Bounds on the spread of a 7σ hole in FBO

FBO is linear, in the order F–B–O along z. It has F–B = 1.29 Å and B–O = 1.21 Å. Ĥ is the Coulomb Hamiltonian of 10 electrons (12 more are frozen) in 8 orbitals: 1π⁴ 7σ² 2π⁴ of Hartree–Fock (RHF) in cc-pVDZ, and the span of their 3 most occupied MP2 natural virtuals. Its rounded integrals define a finite-basis problem, not the continuum one. Energies are in eV, with totals counted from E(RHF) = −199.082 Eh. The Fock levels are 1π −20.64 (89% on F), 7σ −17.22 (89% on O), 2π −14.10 (77% on O), 3π 13.75 (69% on B) and 8σ 27.37. Percentages are uncertified weights of orbitals on atoms and, below, of vectors in excitations i → a of the RHF determinant (only the largest are listed).

ψ is the lowest of 326 ¹A₁ states (in C₂v). An electron is suddenly removed from 7σ. Bound the probability F(t) that the ion is left less than t above ψ, from k Lanczos steps on the normalized hole state. Their diagonal and off-diagonal elements a_k and b_k are fixed by its first 2k energy moments (ψ comes from an untimed, verified diagonalization). Bounds are rounded outwards. Widths are taken from the printed bounds; other table entries, intermediate steps and diagnostics use unrounded values.

The 7σ spin orbital has occupation 0.9898, and its hole spreads over 580 ²A₁ states with mean a₁ = 18.200, against Koopmans' 17.22. The variance, b₁² = 8.820², is 65% 7σ 2π → 3π and 28% 7σ² → 8σ. By Cantelli, F(10) ≤ 8.820²/(8.820² + 8.200²) ≈ 0.537 and F(34) ≥ 15.800²/(8.820² + 15.800²) ≈ 0.762.

With a₂ = 52.662 and b₂ = 15.992, the orthonormal polynomials at t = 22 are p₁ = 3.800/8.820 = 0.4308 and p₂ = (−30.662×0.4308 − 8.820)/15.992 = −1.3775. So a line at 22 can hold at most 1/(1 + 0.4308² + 1.3775²) ≈ 0.325. It does so when the Lanczos matrix is extended to 3×3 with the diagonal element 22 − 15.992×0.4308/(−1.3775) ≈ 27.0, which gives the rounded weights 0.6430 at 14.1, 0.3243 at 22 and 0.0327 at 61.8. By the Chebyshev–Markov–Stieltjes inequalities, its weight below t, without and with that line, encloses the true one: F(22) is in [0.642, 0.968]. No gap is needed.

The chain goes on with (a, b) = (78.8, 25.3), (93.0, 36.4), …, and 32 steps take 7 ms. The table bounds F(t), and its last row the most that any cell of a fine partition of the energy axis can hold:
t | k = 1 | k = 2 | k = 4 | k = 8 | k = 16 | k = 32
10 | [0, 0.537] | [0, 0.180] | [0, 0.009] | [0, 0.001] | [0, 0.001] | [0, 0.001]
14 | [0, 0.816] | [0, 0.631] | [0, 0.121] | [0, 0.001] | [0, 0.001] | [0, 0.001]
16 | [0, 0.942] | [0, 0.942] | [0.045, 0.929] | [0.882, 0.922] | [0.921, 0.922] | [0.921, 0.922]
18 | [0, 1] | [0.164, 0.964] | [0.796, 0.930] | [0.920, 0.922] | [0.921, 0.922] | [0.921, 0.922]
20 | [0.039, 1] | [0.460, 0.966] | [0.879, 0.931] | [0.921, 0.922] | [0.921, 0.922] | [0.921, 0.922]
22 | [0.156, 1] | [0.642, 0.968] | [0.900, 0.932] | [0.921, 0.922] | [0.921, 0.922] | [0.921, 0.922]
26 | [0.438, 1] | [0.800, 0.971] | [0.913, 0.934] | [0.921, 0.923] | [0.921, 0.922] | [0.921, 0.922]
34 | [0.762, 1] | [0.889, 0.979] | [0.919, 0.946] | [0.921, 0.929] | [0.923, 0.927] | [0.924, 0.925]
any one line | ≤ 1 | ≤ 0.96 | ≤ 0.93 | ≤ 0.93 | ≤ 0.93 | ≤ 0.93

Diagonalization (uncertified) finds the main lines 0.92 at 15.77 (91% 7σ hole), 0.0089 at 38.16 (83% 1π 7σ → 3π), 0.023 at 39.51 (51% 7σ 2π → 3π) and 0.027 at 51.85 (58% 7σ² → 8σ). By k = 32, at least 7% of the 7σ hole is provably outside its strongest line.

For each hole, the same bounds on F at a window's two ends bound the weight in it:
hole | occupation | a₁ | b₁ | k | heaviest Ritz line | window | weight in it
1π | 0.999 | 20.54 | 5.30 | 32 | 0.975 at 19.74 | 18 to 22 | [0.974, 0.975]
7σ | 0.990 | 18.20 | 8.82 | 32 | 0.922 at 15.77 | 14 to 18 | [0.921, 0.922]
2π | 0.983 | 15.15 | 7.28 | 32 | 0.945 at 13.51 | 12 to 16 | [0.944, 0.945]